Bounds from concavity in the attractive Hubbard model on the cross-linked ladder at n = 1

Spin-½ electrons move on an infinite one-dimensional lattice with sites A and B in each cell. Each cell's bonds, with the far end's cell offset in brackets, are of three types:
  α (legs): A–A(1), B–B(1), with t = 1
  β (rungs): A–B, with t = 1
  γ (diagonals): A–B(1), B–A(1), with t = −0.2
Each site has five bonds.

  H = −Σ_bonds t T_ij + Σ_sites U d_i,

with T_ij = Σ_σ (c†_iσ c_jσ + h.c.), n_i = n_i↑ + n_i↓ and d_i = n_i↑ n_i↓. Here U = −8. There is n = 1 electron per site, and e is the ground-state energy per site. What do energy bounds at other values of U prove about w = ⟨∂H/∂U⟩ per site, in any ground state at U = −8?

Bounds on e and w are rounded outwards (lower ones down, upper ones up), and a tiny safety margin can shift even round values. Gaps come from the printed numbers.

Here w = ⟨d_i⟩, averaged over equivalent terms. The ground state at U = −8 is a trial state at any other U, so e(U) ≤ e(−8) + (U + 8)w. A lower bound at a larger U therefore limits w from below, and one at a smaller U from above.

Lower bounds come from Anderson's argument. In a symmetry-averaged state equivalent terms have equal means, so one cell of H − μ Σ n_i has the same mean as any cluster operator h with the same total coefficient for each type of term. That mean is at least the lowest level of h over all particle numbers. All sites are equivalent. The coefficients are optimized on the sites A0 B0 A1 B1, and then on A0 B0 A1 B1 A2 B2 A3 B3, there with T_ij and S_i·S_j allowed on further pairs (S_i the spin at i), in 5 s a point. Sites are named by position, so B1 is site B of cell 1. Upper bounds are from matrix-product states of bond dimension up to 56. The gap between the two is given relative to the energy that the upper bound gains over uncorrelated sites, filled at random so as to minimize just the on-site terms.

At U = −8, with sites numbered from 1 as listed, the coefficients on four sites, at μ = −3.623, round to
  h = −2(T_13 + T_24)/2 − (T_12 + T_34)/2 + 0.4(T_14 + T_23)/2 − 16(d_1 + d_2 + d_3 + d_4)/4 + 7.246(n_1 + n_2 + n_3 + n_4)/4.
With 0, 1, 2, … electrons the lowest levels are about 0.00, 0.51, −1.35, −0.68, −2.473, −1.40, −2.473, −1.02, −1.51. The proved minimum gives e ≥ [−2.4735 − 3.623 × 2]/2 ≥ −4.860.

At U = −16, the coefficients on four sites, at μ = −7.69, round to
  h = −2(T_13 + T_24)/2 − (T_12 + T_34)/2 + 0.4(T_14 + T_23)/2 − 32(d_1 + d_2 + d_3 + d_4)/4 + 15.38(n_1 + n_2 + n_3 + n_4)/4.
The levels are about 0.00, 2.54, −0.87, 1.80, −1.627, 1.19, −1.625, 1.21, −1.24. The proved minimum gives e ≥ [−1.6267 − 7.69 × 2]/2 ≥ −8.504.

The table's other lower bounds, including all those on 8 sites, come from separate certificates that are not shown. Unless stated otherwise, what follows uses the better lower bound in each row.
U | lower bound, 4 sites | lower bound, 8 sites | upper bound | uncorrelated sites | gap
−32 | −16.267 | −16.124 | – | – | –
−24 | −12.350 | −12.164 | – | – | –
−16 | −8.504 | −8.244 | −8.233 | −8.000 | 4.7%
−12 | −6.640 | −6.320 | – | – | –
−8 | −4.860 | −4.462 | −4.429 | −4.000 | 7.7%
−6 | −4.026 | −3.586 | – | – | –
−4 | −3.253 | −2.782 | −2.708 | −2.000 | 10%
−2 | −2.567 | −2.083 | – | – | –
0 | −2.001 | −1.514 | – | – | –

The chords from U = −8 are:
  to −32: w ≤ (−4.429 + 16.124)/24 ≤ 0.488
  to −24: w ≤ (−4.429 + 12.164)/16 ≤ 0.484
  to −16: w ≤ (−4.429 + 8.244)/8 ≤ 0.477
  to −12: w ≤ (−4.429 + 6.320)/4 ≤ 0.473
  to −6: w ≥ (−3.586 + 4.429)/2 ≥ 0.421
  to −4: w ≥ (−2.782 + 4.429)/4 ≥ 0.411
  to −2: w ≥ (−2.083 + 4.429)/6 ≥ 0.391
  to 0: w ≥ (−1.514 + 4.429)/8 ≥ 0.364
So 0.421 ≤ w ≤ 0.473, from U = −6 and −12. The trial state has 0.456 (uncertified). With four sites the range is 0.310 to 0.494.

At U = −16 the best chords go to −12 and −24: w ≥ (−6.320 + 8.233)/4 ≥ 0.478 and w ≤ (−8.233 + 12.164)/8 ≤ 0.492, against 0.486 in the trial state.
At U = −4 the best chords go to −2 and −8: w ≥ (−2.083 + 2.708)/2 ≥ 0.312 and w ≤ (−2.708 + 4.462)/4 ≤ 0.439, against 0.392 in the trial state.
Thus w falls by at least 0.039 from U = −16 to −4. Concavity also fills in the table: e(−7) is at least the average of −4.462 and −3.586, so at least −4.024, and at most −4.429 + 1 × (0.473) ≤ −3.956.